Weighted Anderson clusters for the spin-(½, 1) Heisenberg comb

Each cell n ∈ ℤ has spins aₙ and bₙ of lengths ½ and 1 (ħ = 1), and

H = Σₙ [aₙ·aₙ₊₁ + 0.75 aₙ·bₙ].

Bound the ground-state energy per cell, e, by sharing each coupling among its copies in a finite cluster, equally and then optimally.

Gaps and percentage ranges come from the printed, rounded bounds, and the ranges are rounded outwards (lower ends down, upper ends up).

If the translates of K add up to H, then e is at least K's lowest level. All bounds are verified and rounded outwards. On the consecutive sites a₁, b₁, a₂, equal shares give

K = a₁·a₂ + (3/4) a₁·b₁.

For total spin 1, with a₁ + b₁ of length ½ or 3/2, the matrix is [[−5/6, −√2/3], [−√2/3, −1/24]]. The sectors of K begin at −0.5 for total spin 0 (1 multiplet), −(7 + √97)/16 ≈ −1.0531 for 1 (2) and 0.625 for 2 (1). So e ≥ −1.054.

On the consecutive sites a₁, b₁, a₂, b₂, a₃ (written a₁…a₃), equal shares give

K = (1/2) (a₁·a₂ + a₂·a₃) + (3/8) (a₁·b₁ + a₂·b₂).

The sectors of K begin at −0.9892 for total spin ½ (6 multiplets), −0.934 for 3/2 (7), −0.529 for 5/2 (4) and 0.625 for 7/2 (1). So e ≥ −0.990.

The lowest multiplet has ⟨a₁·a₂⟩ = −0.27 and ⟨a₂·a₃⟩ = −0.46; ⟨a₁·b₁⟩ = −0.94 and ⟨a₂·b₂⟩ = −0.71. To first order, moving part of a positive coupling to a copy with a higher mean raises the level. Optimizing and rounding gives

K = 0.5 a₁·a₂ + 0.5 a₂·a₃ + 0.75 a₂·b₂.

For total spin 5/2, with a₁ + b₁, a₁ + b₁ + a₂ and a₁ + b₁ + a₂ + b₂ of lengths (½, 1, 2), (3/2, 1, 2), (3/2, 2, 2) or (3/2, 2, 3), the matrix is [[11/24, −√2/6, 0, 0], [−√2/6, −11/24, 5/8, √14/16], [0, 5/8, 1/24, −√14/48], [0, √14/16, −√14/48, 1/3]]. The sectors of K begin at −(5 + √105)/16 ≈ −0.953 for total spin ½, −(5 + √105)/16 ≈ −0.953 for 3/2, −(5 + √105)/16 ≈ −0.953 for 5/2 and 0.625 for 7/2. So e ≥ −0.953. These shares leave b₁ out altogether. This cluster's −0.952 in the table below uses the shares before rounding.

Matrix-product states of bond dimension χ give e ≤ −0.887 (χ = 2), −0.904 (χ = 4), −0.909 (χ = 8), −0.911 (χ = 16), −0.9113 (χ = 32) and −0.9114 (χ = 48). For 10 of the 16 clusters tried, picked by their results, the table has the lower bound with equal shares, that level's total spin, and the bound with optimized shares. A gap is the distance to −0.9114 as a fraction of |e| ≈ 0.9114.

cluster | spins | states | equal shares | total spin | gap | optimized | gap | time
a₁b₁a₂ | 3 | 12 | −1.054 | 1 | 16% | −1.054 | 16% | 0.01 s
a₁…b₂ | 4 | 36 | −1.054 | 0 | 16% | −1.054 | 16% | 0.01 s
a₁…a₃ | 5 | 72 | −0.990 | ½ | 8.6% | −0.952 | 4.5% | 0.03 s
a₁…b₃ | 6 | 216 | −0.969 | ½ | 6.3% | −0.945 | 3.7% | 0.03 s
a₁…a₄ | 7 | 432 | −0.961 | 1 | 5.4% | −0.935 | 2.6% | 0.1 s
a₁…b₄ | 8 | 1296 | −0.954 | 0 | 4.7% | −0.934 | 2.5% | 0.2 s
a₁…a₅ | 9 | 2592 | −0.951 | ½ | 4.3% | −0.927 | 1.7% | 0.4 s
b₁…b₅ | 9 | 3888 | −0.954 | 1 | 4.7% | −0.934 | 2.5% | 0.4 s
a₁…b₅ | 10 | 7776 | −0.941 | ½ | 3.2% | −0.925 | 1.5% | 1 s
a₁…a₆ | 11 | 15552 | −0.942 | 1 | 3.4% | −0.9212 | 1.1% | 2 s

So −0.9212 ≤ e ≤ −0.9114. The lower bound comes from the row a₁…a₆, by a separate certificate that is not printed. Optimized, a₁…a₄ already beats the −0.941 of ten spins with equal shares. The cluster b₁…b₅, which cuts a₁·a₂, a₁·b₁ on the left and a₅·a₆ on the right, leaves an optimized gap of 0.0226, which is 1.4 times the 0.0156 of a₁…a₅, which cuts a₀·a₁ on the left and a₅·a₆, a₅·b₅ on the right. On a₁…a₅ optimizing gains 0.024. With the rest kept equal, reweighting aₙ·aₙ₊₁ alone recovers 55% of the unrounded gain; aₙ·bₙ alone, 61% (separate gains need not add up).

On a₁…a₆, the rounded shares below, listed from left to right, prove e ≥ −0.9213. This cluster's −0.9212 in the table above uses the shares before rounding. At the optimum, some state of the lowest level gives all copies of a term one mean. The means are uncertified.

term | copies' means at equal shares | new shares | common mean at the optimum | trial state
aₙ·aₙ₊₁ | −0.28, −0.26, −0.27, −0.26, −0.47 | 0.12, 0.28, 0.34, 0.21, 0.05 | −0.282 | −0.265
aₙ·bₙ | −0.93, −0.86, −0.86, −0.87, −0.72 | 0.03, 0.15, 0.26, 0.22, 0.09 | −0.853 | −0.862

The classical energy is −0.625, so fluctuations deepen it by 45.8 to 47.4%. Linear spin-wave theory gives −0.8837, above [−0.9212, −0.9114].

With coupling J on aₙ·bₙ, the cluster a₁…a₃ has these rounded best shares. The upper bounds use χ ≤ 16.

J | equal-share bound | shares of aₙ·aₙ₊₁ | aₙ·bₙ | e ≥ | e ≤
0.375 | −0.705 | 0.5, 0.5 | 0, 0.375 | −0.662 | −0.618
1.125 | −1.316 | 0.5, 0.5 | 0.1, 1.025 | −1.286 | −1.249
1.5 | −1.663 | 0.5, 0.5 | 0.25, 1.25 | −1.640 | −1.605
2.25 | −2.383 | 0.5, 0.5 | 0.25, 2 | −2.367 | −2.336